Josephson array at offset charge 1/2 on the ruby lattice: moment bootstrap

On the infinite ruby lattice (the 3.4.6.4 tiling), each site has a phase θ and an integer charge n = −i∂/∂θ. A site has 2 hexagon bonds and 2 triangle bonds. With ν = n − 1/2 and θ_ij = θ_i − θ_j,
H = ½ Σ ν_i² − ¼ Σ_hexagon cos θ_ij − ½ Σ_triangle cos θ_ij.
Bound the ground-state energy per site, e.

Bounds and proved ranges are rounded outwards (lower ends down, upper ends up). Gaps come from the rounded bounds.

A first lower bound is an uncertainty relation. Let C + iS = ¼ Σ_hexagon exp i(θ − θ_j) + ½ Σ_triangle exp i(θ − θ_j) around a site, so that C² + S² ≤ 9/4. For A = ν − i(1/2)S, A†A ≥ 0 reads ν² ≥ ½C − ¼S². A site's energy is at least ½ν² − ½C ≥ (1/8)C² − ¼C − 9/32, so e ≥ −13/32. Using instead ν² ≥ 1/4 and C ≤ 3/2 gives −5/8.

Trial states give the upper bounds −0.1970 from a mean-field product with ⟨n⟩ = 0.50 and |⟨exp iθ⟩| = 0.74; −0.2168 from a product of clusters of 3 sites.

The bootstrap works with the moments of a large periodic lattice's ground state, which stays a ground state when averaged over the space group, complex conjugation, the global phase and (θ, ν) → (−θ, −ν). Let 1 be a neighbour of site 0 across a hexagon bond and 2 be a neighbour across a triangle bond, with a prime for another such neighbour, and average over the choices. Products are Weyl-ordered. Then
e = ½⟨ν²⟩ − ¼⟨cos(θ₀ − θ₁)⟩ − ½⟨cos(θ₀ − θ₂)⟩.
Minimizing this under constraints that the ground state obeys gives a lower bound. For any operators O, the matrix ⟨O†O′⟩ is positive (positivity), and ⟨[H, O]⟩ = 0 (stationarity). As no O can lower the energy, the matrix G(O, O′) = ½⟨O†[H, O′] + O′†[H, O]⟩ is positive too (stability). For example,
⟨[H, ν₀ exp i(θ₀ − θ₁)]⟩ = −1/8 − (1/8)⟨cos(θ₁ − θ₁′)⟩ − ½⟨cos(θ₁ − θ₂)⟩ − ⟨ν₀ν₁ cos(θ₀ − θ₁)⟩ + ⟨ν₀² cos(θ₀ − θ₁)⟩ + (1/8)⟨cos(2θ₀ − 2θ₁)⟩ + (1/8)⟨cos(2θ₀ − θ₁ − θ₁′)⟩ + ½⟨cos(2θ₀ − θ₁ − θ₂)⟩ = 0
⟨[H, ν₀ exp i(θ₀ − θ₂)]⟩ = −1/4 − ¼⟨cos(θ₁ − θ₂)⟩ − ¼⟨cos(θ₂ − θ₂′)⟩ − ⟨ν₀ν₂ cos(θ₀ − θ₂)⟩ + ⟨ν₀² cos(θ₀ − θ₂)⟩ + ¼⟨cos(2θ₀ − 2θ₂)⟩ + ¼⟨cos(2θ₀ − θ₁ − θ₂)⟩ + ¼⟨cos(2θ₀ − θ₂ − θ₂′)⟩ = 0
G(ν, ν) = ¼⟨cos(θ₀ − θ₁)⟩ + ½⟨cos(θ₀ − θ₂)⟩
G(exp(iθ), exp(iθ)) = 1/2
G(ν exp(iθ), ν exp(iθ)) = 1/8 + (3/2)⟨ν²⟩ + ¼⟨cos(θ₀ − θ₁)⟩ + ½⟨cos(θ₀ − θ₂)⟩
G(exp(iθ), ν exp(iθ)) = 1/4 + ⟨ν²⟩

The first rung is positivity for the operators 1, ν₀, and ν_j and exp ±iθ_0j for the 4 neighbours j of site 0. Later rungs add stationarity and stability, which grow with the moments in use, and these groups of operators (not counting any that the first rung has):
phases (25 operators): exp iθ within three steps
far (30 operators): ν and exp iθ_ij on bonds with an end within one step
two-step (28 operators): exp iθ_ik for two-step paths ijk that contain site 0
doubles (44 operators): exp 2iθ_ij on bonds at site 0, and exp ±i(θ_ji + θ_jk) for paths ijk that contain site 0
kicks (26 operators): exp iθ_i times 1, ν_i, ν_j or exp iθ_ij on the same bonds
currents (16 operators): ν_i exp ±iθ_ij there
integers: ⟨O†N(N − 1)O′⟩ is positive for phase factors O, as N = n₀ or n₀ + n_j is a whole number
Each dual certificate is checked in interval arithmetic. Its residual is controlled by a priori bounds from ⟨ν²⟩ ≤ 1.8, which holds because e is at most the energy of n = 0.

Each row keeps the earlier constraints. Where there was a choice, the first column shows the gap that each candidate would leave, and the best was taken. Gaps to −0.2168 are relative to the best trial state's gain over the state n = 0, which is 1/8 + 0.2168 = 0.3418.
gap if added | added | moments | largest matrix | e ≥ | gap | seconds (other candidates excluded)
– | first rung | 17 | 14 | −0.3349 | 35% | 0.01
phases 35%, far 30%, two-step 28%, doubles 21%, kicks 19%, currents 19%, integers 35%, stationarity 35%, stability 35% | kicks | 60 | 26 | −0.2818 | 19% | 0.03
phases 16%, far 17%, two-step 18%, doubles 19%, currents 19%, integers 19%, stationarity 19%, stability 18% | phases | 132 | 46 | −0.2730 | 16% | 0.06
far 16%, two-step 16%, doubles 16%, currents 16%, integers 16%, stationarity 16%, stability 16% | stationarity | 132 | 46 | −0.2722 | 16% | 0.06
far 16%, two-step 16%, doubles 16%, currents 15%, integers 16%, stability 16% | currents | 150 | 46 | −0.2688 | 15% | 0.05
far 13%, two-step 13%, doubles 13%, integers 13%, stability 13% | doubles | 325 | 74 | −0.2604 | 13% | 0.2
far 12%, two-step 12%, integers 12%, stability 11% | stability | 978 | 74 | −0.2559 | 11% | 1
far 10%, two-step 11%, integers 11% | far | 1302 | 104 | −0.2519 | 10% | 3
two-step 10%, integers 9.9% | integers | 1335 | 104 | −0.2505 | 9.9% | 3
– | two-step | 1590 | 130 | −0.2494 | 9.5% | 7
The last rung has 153 stationarity equations. Its gap is 11% without currents, 11% without doubles, 10% without far, 10% without stability, 10% without integers, 9.9% without two-step, 9.7% without stationarity and still 9.5% without phases or without kicks.

Some optimal moments of the first and last rungs follow. They are uncertified, and quantities at an optimum use their unrounded values. Extremizing a moment on the last rung, with the energy held below the best trial state's, proves a range for it. A dash marks a first-rung moment that isn't in e, or a range that wasn't calculated.
moment | first rung | last rung | proved range
⟨ν²⟩ | 0.29 | 0.43 | 0.37 to 0.55
⟨cos(θ₀ − θ₁)⟩ | 0.64 | 0.58 | 0.38 to 0.65
⟨cos(θ₀ − θ₂)⟩ | 0.64 | 0.64 | 0.53 to 0.67
⟨ν₀ν₁⟩ | – | −0.051 | –
⟨cos(2θ₀ − 2θ₁)⟩ | – | 0.109 | –
At the last optimum, G(exp(iθ), ν exp(iθ))² ≤ G(exp(iθ), exp(iθ)) G(ν exp(iθ), ν exp(iθ)) reads 0.677² ≤ 0.500 × 1.23. In all, −0.2494 ≤ e ≤ −0.2168. Fitted to the last rung's moments, the operator A ≈ ν₀ − 0.29i Σ_hexagon sin θ_0j − 0.43i Σ_triangle sin θ_0j + 0.036i Σ_hexagon sin 2θ_0j + 0.071i Σ_triangle sin 2θ_0j has ⟨A†A⟩ = 0.020 before rounding, against 0.43 for its first term alone, so its square is a nearly tight constraint.

With kicks, phases, stationarity, currents and doubles added, at other Josephson couplings:
factor | e ≥ | trial state's e | ⟨ν²⟩
1/4 | −0.013 | 0.063 | 0.01 to 0.32
1/2 | −0.066 | −0.018 | 0.05 to 0.40
2 | −0.767 | −0.727 | 0.56 to 0.83
4 | −1.927 | −1.858 | 0.89 to 1.27